A few dressed operators in place of all of T1 and T2: 8 electrons in 6 orbitals of the molecule O=[SH2] with its O–S bond stretched to 1.90 Å

The molecule H₂OS (SMILES O=[SH2]), with its O–S bond stretched from 1.46 to 1.90 Å. Its heavy atoms lie in the xy plane. Bond lengths in Å: S–H4 1.42. We keep 8 electrons in 6 delocalized RHF/cc-pVDZ orbitals, named by their main parts, and freeze the other 18. Filled in the mean field: 1 = σ(O–S) + σ(S–H4), 2 = σ(O–S) − σ(S–H4), 3 = p(O) − pz(O), 4 = p(O) + pz(O). Empty: 5 = σ*(O–S), 6 = σ*(S–H4).

H = Σ h_pq E_pq + ½ Σ (pq|rs)(E_pq E_rs − δ_qr E_ps), where E_pq = a_p†a_q + b_p†b_q, and a and b annihilate up and down electrons. Our bounds are for this finite model, defined by these rounded integrals, with h_pq = h_qp, (pq|rs) = (qp|rs) = (rs|pq) and all others zero. Repulsion integrals under 15 were replaced by their mean field. All energies are in millihartree.
h11 = −3265, h22 = −3326, h33 = −3847, h44 = −3798, h55 = −3568, h66 = −2259, h12 = −355, h14 = −140, h15 = −210, h16 = −177, h24 = 102, h25 = −522, h26 = 7, h45 = −39, h46 = 135, h56 = 28
(11|11) = 552, (11|22) = 429, (11|33) = 291, (11|44) = 302, (11|55) = 351, (11|66) = 481, (22|22) = 461, (22|33) = 383, (22|44) = 384, (22|55) = 435, (22|66) = 387, (33|33) = 756, (33|44) = 668, (33|55) = 609, (33|66) = 231, (44|44) = 726, (44|55) = 599, (44|66) = 245, (55|55) = 627, (55|66) = 285, (66|66) = 510
(12|12) = 91, (14|14) = 16, (15|15) = 40, (16|16) = 90, (24|24) = 23, (25|25) = 104, (26|26) = 54, (34|34) = 36, (35|35) = 31, (45|45) = 31, (46|46) = 15
(11|12) = −38, (11|14) = −20, (11|15) = −46, (11|16) = 20, (11|24) = 34, (11|25) = −42, (11|26) = 26, (11|46) = 18, (11|56) = −25, (22|12) = 39, (22|16) = 28, (22|26) = −20, (33|12) = 93, (33|14) = 45, (33|15) = 72, (33|16) = 21, (33|24) = −46, (33|25) = 159, (33|46) = −55, (44|12) = 84, (44|14) = 49, (44|15) = 70, (44|16) = 17, (44|24) = −50, (44|25) = 153, (44|45) = 16, (44|46) = −61, (55|12) = 93, (55|14) = 36, (55|15) = 52, (55|16) = 38, (55|24) = −31, (55|25) = 127, (55|46) = −43, (66|12) = −73, (66|14) = −34, (66|15) = −29, (66|16) = −35, (66|24) = 33, (66|25) = −57, (66|26) = 36, (66|46) = 31, (66|56) = −15
(12|14) = 29, (12|16) = 39, (12|24) = −21, (12|25) = 29, (12|26) = −26, (12|46) = −19, (14|25) = 19, (15|16) = −23, (15|25) = 53, (16|26) = −51, (16|46) = −19, (23|35) = 16, (24|25) = −23, (25|46) = −23, (26|56) = −16

Can we bound the energy E of the lowest singlet to within 1 with a few well-chosen sums of cubic operators? The variational 2-RDM (two-electron reduced density matrix) lower bound, or bootstrap, is a semidefinite program. Its unknowns are the one- and two-body moments (expectation values), and it minimizes ⟨H⟩ under conditions that the true state meets. The moments that it finds, the minimizer, need not be those of any state. They can be taken real, and averaged over spin rotations and the changes of orbitals' signs that leave H unchanged. We start with the sum rules ⟨N⟩ = 8, ⟨E_pq N⟩ = 8⟨E_pq⟩ and ⟨S²⟩ = 0, and with ⟨O†O⟩ ≥ 0 for every O that removes two electrons (the P condition), adds two (Q) or moves one (G). The three-index conditions T1 and T2 are large, so we impose them only on a few chosen operators, such as eigenvectors of their matrices at the current minimizer. Each can give a separate inequality, or a row of a small matrix, which covers their combinations too. At each step we try further conditions, shortlist them by their results, and from that list keep the cheapest that meets the target, or else the cheapest that gains at least half as much as the best.

For orbital 1, say, α1 = a1†a1, β1 = b1†b1, α1′ = 1 − α1, n1 = E11, m1 = 2 − n1, S1 is its spin, and z1 and d1 project on zero and double occupation. A configuration lists the number of electrons in each orbital. The upper bound comes from a truncated configuration-interaction (CI) trial state, here CISD (up to two electrons moved from 222200), at −16518.51. Its main configurations, with their weights rounded down, are 222200 95.7%, 202220 0.82%, 220220 0.56%, 222020 0.48%, 212111 0.45%, 022202 0.38%. We build several such states with the help of full CI, which is affordable here, and pick one with a small error. Full CI also guides the search, by showing how much is left to gain. Numbers are computed in floating point unless they are called proved. Proved bounds are rounded outwards. Unproved energies and gains can be off by 1 in their last digit, as we round them so that they add up. Working uses the printed numbers, an expectation value given without working uses the unrounded moments, and a 0 may be a small number rounded.

Step 1. P, Q and G give −16522.97, which leaves a gap of 4.46. We show a few of the moments, rounded, in units of 10⁻⁴. We mostly pick ones that differ a lot from the trial state's, or that a test below depends on.
moment | meaning | trial state | minimizer
d6 | σ*(S–H4) doubly occupied | 106 | 136
m4 | holes in orbital 4 | 174 | 309
n5 | electrons in σ*(O–S) | 529 | 679
n5n6 | electrons in σ*(O–S) times electrons in σ*(S–H4) | 54 | 405
S4·S6 | spin correlation of orbital 4 and σ*(S–H4) | −48 | −97
E52² | a pair from orbital 2 to σ*(O–S) | −1779 | −1949
E52E64 | electrons from orbital 2 to σ*(O–S) and from orbital 4 to σ*(S–H4) | 1318 | 1685
Against the trial state, the minimizer changes the terms of H that move no electrons by +7.6. Among the others, it saves most on moving a pair from orbital 2 to σ*(O–S) (−1.8), then two electrons from orbitals 2 and 4 to σ*(O–S) and σ*(S–H4) (−1.7), then an electron from orbital 2 to σ*(O–S) (−1.5).
With K = n5 + n6 electrons excited, ⟨K(K − 1)⟩/⟨K⟩ would be 1 for double excitations alone. It is 0.96 in the trial state and 1.54 in the minimizer, whose excitations come in larger bunches.

Erdahl's T1 condition is ⟨O†O + OO†⟩ ≥ 0 for any sum O of products of three annihilators. The three-body terms cancel. T2 is like T1, but for products of a creator followed by two annihilators.
We count one eigenvector for each spin multiplet, and mark the quartets with a star. T1's lowest eigenvalues are −52, −37, −33, −17, −11, −9.4, −2.8. T2's lowest eigenvalues are −85, −79, −74, −65, −61, −58, −56. The lowest eigenvector of T2 begins 0.44 a6†b5a5 − 0.25 a2†b2a2 + 0.25 b6†b6b2 − 0.23 a5†a5b2 − 0.23 b5†b5b2. These terms carry 42% of its weight, and on their own give ⟨O†O + OO†⟩ = 693, so the small terms are what makes it negative.

To find the numbered tests, we scan thousands of simple three-index inequalities at the minimizer, and pick a few that it breaks, favouring short ones with a large estimated gain.

(1) This tests the spins and occupations of orbital 4, σ*(O–S) and σ*(S–H4) with the T2 operators u = b6†a4a6, v = b3†a3a4 and w = b5†a4a5, writing (u,v) for ⟨u†v + vu†⟩.
(u,u) = ⟨α4α6β6′ + α4′α6′β6⟩ = ⟨α6 − α4′α6 + α4′β6 − α6β6⟩ = 197 − 103 + 38 − 136 = −4, which is already impossible
(v,v) = ⟨α3β3′α4 + α3′β3α4′⟩ = ⟨β3′ − α3′β3′ + α3′α4′ − β3′α4′⟩ = 64 − 63 + 0 − 0 = 1
(w,w) = ⟨α4α5β5′ + α4′α5′β5⟩ = ⟨α5 − α4′α5 + α4′β5 − α5β5⟩ = 339 − 120 + 119 − 282 = 56
(u,v) = ⟨a3†b6†b3a6⟩ = 1
(u,w) = ⟨−a5†b6†b5a6⟩ = −12
(v,w) = ⟨a3†b5†b3a5⟩ = 0
For O = 7u − 3v + 2w, (O,O) = 49(−4) + 9(1) + 4(56) − 42(1) + 28(−12) − 12(0) = −341, which is impossible. The trial state gives 165. Mixing in 341/506 ≈ 67% of the trial state would repair it, so alone it can close at most that much of the gap.

T2′ extends T2 by letting each of its two squares add its own single annihilators, on any of the same orbitals, to O. Three sets in braces give the orbitals for each of O's three factors. Eigenvectors halfway to the trial state are taken at the mean of its moments and the minimizer's. Hastings's perturbative operators are [T, a_p] for empty p and [T†, a_p] for filled p, where T = ½ Σ (pi|qj) E_pi E_qj/(ε_i + ε_j − ε_p − ε_q), over filled i, j and empty p, q, has the double excitations of first-order perturbation theory, and ε is the diagonal of the Fock matrix.
A condition's cost is its number of Lagrange multipliers: one for an equation or inequality, and r(r + 1)/2 for each spin block with r rows, which makes 2034 for P, Q and G. Its gain is the rise in the bound when we add it and solve again.
condition | cost | gain
lowest T2 eigenvector | 1 | 0.75
(1) alone | 1 | 0.06
5 lowest T1 eigenvectors as separate inequalities | 5 | 0.65
5 lowest T2 eigenvectors as separate inequalities | 5 | 0.97
8 lowest T1 eigenvectors as separate inequalities | 8 | 0.66
5 lowest T1 eigenvectors as one matrix | 15 | 0.82
5 lowest T1 eigenvectors halfway to the trial state as one matrix | 15 | 0.98
5 lowest T2 eigenvectors as one matrix | 15 | 1.36
5 lowest T2 eigenvectors halfway to the trial state as one matrix | 15 | 1.63
T1 on {2}{6}{1,2,4} | 18 | 0.08
T2′ on the commutators [H, a_p] | 171 | 0.00
T2′ on the perturbative operators | 171 | 0.08
We keep the 5 lowest T2 eigenvectors as separate inequalities, and the gap falls to 3.49.

Step 2. The unit is now 10⁻⁵.
moment | meaning | trial state | minimizer
d6 | σ*(S–H4) doubly occupied | 1055 | 1304
m4 | holes in orbital 4 | 1739 | 2837
n5 | electrons in σ*(O–S) | 5294 | 6638
S4·S6 | spin correlation of orbital 4 and σ*(S–H4) | −484 | −917
E52E64 | electrons from orbital 2 to σ*(O–S) and from orbital 4 to σ*(S–H4) | 13181 | 17464
⟨K(K − 1)⟩/⟨K⟩ is 1.23, against 0.96 in the trial state.

T1's lowest eigenvalues are −279, −244, −195, −177, −151, −81, −46. T2's lowest eigenvalues are −531, −463, −436, −391, −354, −339, −335*. The lowest eigenvector of T2 begins 0.37 a6†b6a5 − 0.32 a6†a6b5 − 0.29 a5†a6b2 − 0.28 a5†b5a5 − 0.23 b1†b5b2. These terms carry 45% of its weight, and on their own give ⟨O†O + OO†⟩ = 371.

(2) This tests the spins and occupations of orbitals 3, 4 and 6 with the T2 operators u = b6†a4a6 and v = b3†a3a4.
(u,u) = ⟨α4α6β6′ + α4′α6′β6⟩ = ⟨α6 − α4′α6 + α4′β6 − α6β6⟩ = 1847 − 763 + 152 − 1304 = −68, which is already impossible
(v,v) = ⟨α3β3′α4 + α3′β3α4′⟩ = ⟨β3′ − α3′β3′ + α3′α4′ − β3′α4′⟩ = 681 − 679 + 1 − 0 = 3
(u,v) = ⟨a3†b6†b3a6⟩ = 2
For O = 3u − v, (O,O) = 9(−68) + 3 − 6(2) = −621, which is impossible. The trial state gives 366. So alone it can close at most 621/987 ≈ 63% of the gap.

condition | cost | gain
(2) alone | 1 | 0.04
5 lowest T1 eigenvectors as separate inequalities | 5 | 0.29
5 lowest T2 eigenvectors as separate inequalities | 5 | 0.55
5 lowest T2 eigenvectors halfway to the trial state as one matrix | 11 | 0.60
5 lowest T1 eigenvectors as one matrix | 15 | 0.41
5 lowest T1 eigenvectors halfway to the trial state as one matrix | 15 | 0.48
5 lowest T2 eigenvectors as one matrix | 15 | 0.60
9 lowest T1 eigenvectors as one matrix | 45 | 0.58
T2 on {2,4}†{6}{1,2} | 46 | 0.10
5 lowest T2 eigenvectors in one matrix with those kept | 55 | 0.86
We keep the 5 lowest T2 eigenvectors as separate inequalities, and the gap falls to 2.94.

Step 3. The unit is now 10⁻⁴.
moment | meaning | trial state | minimizer
m4 | holes in orbital 4 | 174 | 253
n5 | electrons in σ*(O–S) | 529 | 641
n5n6 | electrons in σ*(O–S) times electrons in σ*(S–H4) | 54 | 166
E52 | an electron from orbital 2 to σ*(O–S) | 430 | 457
E52E64 | electrons from orbital 2 to σ*(O–S) and from orbital 4 to σ*(S–H4) | 1318 | 1595
⟨K(K − 1)⟩/⟨K⟩ is 1.13, against 0.96 in the trial state.

T1's lowest eigenvalues are −23, −18, −14, −8.5, −2.8, −1.9. T2's lowest eigenvalues are −37, −26, −26*, −24, −23, −21, −18. The lowest eigenvector of T2 begins 0.40 a5†a6b1 + 0.39 a5†b5a5 − 0.31 a5†b6a1 + 0.25 a6†a6b5 − 0.22 a5†a6b2. These terms carry 52% of its weight, and on their own give ⟨O†O + OO†⟩ = 59.

To search for good orbitals for a type of condition, we estimate the gains of many choices, solve with up to three of the most promising, and list the best. Other candidates may just take the orbitals of a numbered test. In all we solve with 11 conditions, and list 10.
condition | cost | gain
lowest T1 eigenvector | 1 | 0.08
5 lowest T1 eigenvectors as separate inequalities | 5 | 0.17
5 lowest T2 eigenvectors as separate inequalities | 5 | 0.47
4 lowest T1 eigenvectors halfway to the trial state as one matrix | 10 | 0.26
5 lowest T2 eigenvectors as one matrix | 11 | 0.49
5 lowest T2 eigenvectors halfway to the trial state as one matrix | 11 | 0.53
5 lowest T1 eigenvectors as one matrix | 15 | 0.29
T2 on {4}†{6}{1,2,4} | 27 | 0.00
5 lowest T2 eigenvectors in one matrix with those kept | 106 | 0.82
T2′ on the commutators [H, a_p] | 171 | 0.00
We keep the 5 lowest T2 eigenvectors as separate inequalities, and the gap falls to 2.47.

Step 4.
moment | meaning | trial state | minimizer
m4 | holes in orbital 4 | 174 | 249
n5 | electrons in σ*(O–S) | 529 | 625
n5n6 | electrons in σ*(O–S) times electrons in σ*(S–H4) | 54 | 166
E52 | an electron from orbital 2 to σ*(O–S) | 430 | 463
E52² | a pair from orbital 2 to σ*(O–S) | −1779 | −1876
Against the trial state, the minimizer changes the terms of H that move no electrons by +5.97. Among the others, it saves most on moving an electron from orbital 2 to σ*(O–S) (−1.62), then a pair from orbital 2 to σ*(O–S) (−1.01), then an electron from orbital 4 to σ*(S–H4) (−0.94).
⟨K(K − 1)⟩/⟨K⟩ is 1.15, against 0.96 in the trial state.

T1's lowest eigenvalues are −20, −11, −8.7, −4.0, −1.7, −0.7. T2's lowest eigenvalues are −29, −28, −24, −21, −20*, −20, −17. The lowest eigenvector of T2 begins 0.34 a5†b5a5 − 0.34 a6†b6a5 + 0.31 a6†b5a5 + 0.26 a6†a6b5 + 0.18 a1†b6a2. These terms carry 43% of its weight, and on their own give ⟨O†O + OO†⟩ = 82.

We solve with 10 conditions, and list 9.
condition | cost | gain
lowest T2 eigenvector | 1 | 0.13
5 lowest T1 eigenvectors as separate inequalities | 5 | 0.10
5 lowest T2 eigenvectors as separate inequalities | 5 | 0.26
6 lowest T1 eigenvectors as separate inequalities | 6 | 0.10
4 lowest T1 eigenvectors halfway to the trial state as one matrix | 10 | 0.19
5 lowest T2 eigenvectors as one matrix | 11 | 0.29
5 lowest T1 eigenvectors as one matrix | 15 | 0.17
T2 on {4}†{6}{1,2,4} | 27 | 0.01
5 lowest T2 eigenvectors in one matrix with those kept | 174 | 0.58
We keep the 5 lowest T2 eigenvectors as one matrix, and the gap falls to 2.18.

Step 5.
moment | meaning | trial state | minimizer
n5 | electrons in σ*(O–S) | 529 | 620
z3 | orbital 3 empty | 57 | 69
n5n6 | electrons in σ*(O–S) times electrons in σ*(S–H4) | 54 | 187
S2·S3 | spin correlation of orbital 2 and orbital 3 | 0 | −9
E52² | a pair from orbital 2 to σ*(O–S) | −1779 | −1879
⟨K(K − 1)⟩/⟨K⟩ is 1.19, against 0.96 in the trial state.

T1's lowest eigenvalues are −16, −12, −4.2, −2.1. T2's lowest eigenvalues are −28, −27, −25, −22*, −22, −20, −19. The lowest eigenvector of T2 begins 0.39 a5†b5a5 + 0.34 a5†b5a1 + 0.29 a1†a5b1 − 0.23 a1†b5a1 − 0.21 a5†b5a2. These terms carry 45% of its weight, and on their own give ⟨O†O + OO†⟩ = 537.

(3) This tests the amplitude for moving an electron from orbital 2 to σ*(O–S) with the T2 operators u = b3†a2a3 and v = b3†a3a5.
(u,u) = ⟨α2α3β3′ + α2′α3′β3⟩ = ⟨β3′ + α2′α3′ − α2′β3′ − α3′β3′⟩ = 74 + 3 − 10 − 69 = −2, which is already impossible
(v,v) = ⟨α3β3′α5 + α3′β3α5′⟩ = ⟨α3′ − α3′β3′ − α3′α5 + β3′α5⟩ = 74 − 69 − 74 + 71 = 2
(u,v) = ⟨a5†a2α3′ − a5†a2β3′⟩ = 0 − 5 = −5
For O = u + v, (O,O) = −2 + 2 + 2(−5) = −10, which is impossible. The trial state gives 0.

We solve with 11 conditions, and list 10.
condition | cost | gain
lowest T1 eigenvector | 1 | 0.04
(3) with any coefficients | 3 | 0.02
4 lowest T1 eigenvectors as separate inequalities | 4 | 0.14
5 lowest T2 eigenvectors as separate inequalities | 5 | 0.10
3 lowest T1 eigenvectors halfway to the trial state as one matrix | 6 | 0.21
4 lowest T1 eigenvectors as one matrix | 10 | 0.20
5 lowest T2 eigenvectors as one matrix | 11 | 0.11
5 lowest T2 eigenvectors halfway to the trial state as one matrix | 11 | 0.13
T1 on {6}{1,2,6}{1,4,6} | 61 | 0.03
5 lowest T2 eigenvectors in one matrix with those kept | 259 | 0.41
We keep the 3 lowest T1 eigenvectors halfway to the trial state as one matrix, and the gap falls to 1.97.

Step 6. The unit is now 10⁻⁵.
moment | meaning | trial state | minimizer
n5 | electrons in σ*(O–S) | 5294 | 6118
z1 | orbital 1 empty | 513 | 579
z3 | orbital 3 empty | 565 | 692
n5n6 | electrons in σ*(O–S) times electrons in σ*(S–H4) | 536 | 1499
E52 | an electron from orbital 2 to σ*(O–S) | 4299 | 4370
⟨K(K − 1)⟩/⟨K⟩ is 1.15, against 0.96 in the trial state.

T1's lowest eigenvalues are −86, −63, −22, −2.4. T2's lowest eigenvalues are −229, −197, −167*, −161, −153, −150, −128. The lowest eigenvector of T2 begins 0.26 a4†b6a2 − 0.25 b2†b6b4 + 0.24 a2†b4a4 − 0.24 a2†b2a2 + 0.22 a2†a6b2. These terms carry 29% of its weight, and on their own give ⟨O†O + OO†⟩ = 5753.

(4) This tests the amplitude for moving an electron from orbital 2 to orbital 4 with the T2 operators u = b3†a2a3, v = b1†a1a2 and w = b1†a1a4.
(u,u) = ⟨α2α3β3′ + α2′α3′β3⟩ = ⟨β3′ + α2′α3′ − α2′β3′ − α3′β3′⟩ = 725 + 36 − 68 − 692 = 1
(v,v) = ⟨α1β1′α2 + α1′β1α2′⟩ = ⟨β1′ − α1′β1′ + α1′α2′ − β1′α2′⟩ = 1000 − 579 + 50 − 433 = 38
(w,w) = ⟨α1β1′α4 + α1′β1α4′⟩ = ⟨β1′ − α1′β1′ + α1′α4′ − β1′α4′⟩ = 1000 − 579 + 16 − 58 = 379
(u,v) = ⟨a1†b3†b1a3⟩ = −27
(u,w) = 0
(v,w) = ⟨−a4†a2α1′ + a4†a2β1′⟩ = −(−2) + (−98) = −96
For O = 5u + 4v + w, (O,O) = 25(1) + 16(38) + 379 + 40(−27) + 10(0) + 8(−96) = −836, which is impossible. The trial state gives 485.

condition | cost | gain
2 lowest T1 eigenvectors halfway to the trial state as one matrix | 3 | 0.02
4 lowest T1 eigenvectors as separate inequalities | 4 | 0.02
5 lowest T2 eigenvectors as separate inequalities | 5 | 0.09
(4) with any coefficients | 6 | 0.00
4 lowest T1 eigenvectors as one matrix | 10 | 0.05
10 lowest T2 eigenvectors as separate inequalities | 10 | 0.11
5 lowest T2 eigenvectors as one matrix | 11 | 0.09
4 lowest T1 eigenvectors in one matrix with those kept | 28 | 0.08
5 lowest T2 eigenvectors in one matrix with those kept | 259 | 0.34
We keep the 5 lowest T2 eigenvectors in one matrix with those kept, and the gap falls to 1.63.

We stop here, at our limit of six steps.

These six additions cost 291, and fall short of the target. Leaving out each addition in turn would lose 0.00, 0.00, 0.00, 0.00, 0.17 and 0.34. For comparison, P, Q and G would leave 2.63 with all of T1 at a cost of 2695, or 0.86 with all of T2′ at a cost of 30201.

For the conditions that we kept, the Lagrange multipliers write H as a constant plus terms with nonnegative expectation values (a sum-of-squares certificate, too long to print). Rounding them and the trial state, checking in exact arithmetic and rounding the result outwards proves −16520.15 ≤ E ≤ −16518.50.
Evaluating the certificate in the trial state shows where the remaining gap is, rounded so as to add up: 0.06 in P, 0.47 in Q, 0.61 in G, 0.04 in step 5's addition and 0.45 in step 6's addition. The other conditions have under 0.01 each. Full CI gives −16519.32, so 0.81 of the gap is the trial state's own error.